41 electrons in a three-dimensional parabolic dot

N = 41 electrons have H = Σ½(pᵢ² + rᵢ²) + ΣV(rᵢⱼ) on ℝ³, in oscillator units, with V = 0.5/r for each of 820 pair distances r. This is Hooke's atom with ω = 4 in atomic units. E is the ground-state energy.

Bounds are rounded outwards (lower ones down, upper ones up), and the constants in the Onsager bound in the safe direction; a tiny safety margin can shift even round values. Gaps come from the printed numbers.

Filling shells gives 2 × 1.5 + 6 × 2.5 + 12 × 3.5 + 20 × 4.5 + 1 × 5.5 = 155.5 for V = 0, of which 154 is internal. Keeping fractions x of the internal kinetic energy and y of the trap leaves 154√(xy).

Tangent: convexity in r² gives 1/r ≥ 3/(2 × 3.35) − r²/(2 × 3.35³). Over 820 pairs that uses 41 × 0.5/3.35³ = 0.54528 of the trap, so E ≥ 1.5 + 154√0.45472 + 615/3.35, at least 288.92.

Pairs: give them 0.1 of the kinetic energy and 0.6 of the trap, as 0.2p²/41 + 0.6r²/82 + 0.5/r each. Its levels are certified to be at least 0.2415 if even and 0.2425 if odd, and the Young diagram [2²⁰,1] allows the most even pairs, (820 − 380)/2 = 220. So E ≥ 1.5 + 154√(0.9 × 0.4) + 220 × 0.2415 + 600 × 0.2425 ≥ 292.52. Giving them everything, as Hall and Post do, yields 269.91.

Onsager: centre a countercharge 41 on the centre of mass, ρ = 0, filling a ball of radius 3.25. Its potential is at least 61.5(1 − ρ²/31.6875)/3.25, and its self-energy is 1008.6/3.25. Spreading each electron in a ball of radius 3.25/∛41 costs at most 0.9∛41/3.25. As field energy is positive, ΣV + 0.59718 × ½Σρᵢ² ≥ 0.5 × (465.507 − 39.151) up to rounding, so E ≥ 1.5 + 154√0.40282 + 213.178, at least 312.41.

From above, average the C(30, 1) determinants of least quanta at internal frequency Ω. By relative quanta q, with 1/r in units of √(Ω/2π):
q | pairs | ⟨1/r⟩ | product
0 | 451/8 | 2 | 112.750
1 | 4275/16 | 4/3 | 356.250
2 | 3117/32 | 7/6 | 113.641
3 | 7815/32 | 1 | 244.219
4 | 895/16 | 11/12 | 51.276
5 | 693/8 | 5/6 | 72.188
6 | 329/32 | 25/32 | 8.032
7 | 63/32 | 35/48 | 1.436
The sum is 959.792, so the energy is 1.5 + 77(Ω + 1/Ω) + 191.451√Ω, and Ω = 0.62 gives E ≤ 324.19.

Relative to the shift 324.19 − 155.5, the gaps are 21% for the tangent, 19% for pairs and 7.0% for Onsager, so 312.41 ≤ E ≤ 324.19.

For other N:
N | free | tangent point | tangent bound | radius | Onsager | Ω | upper
20 | 60 | 2.85 | 95.58 | 2.8 | 100.22 | 0.71 | 104.99
40 | 150 | 3.35 | 277.71 | 3.25 | 300.03 | 0.63 | 311.40
42 | 161 | 3.4 | 300.27 | 3.3 | 324.96 | 0.62 | 337.13
82 | 393 | 4 | 858.88 | 3.9 | 953.80 | 0.54 | 981.76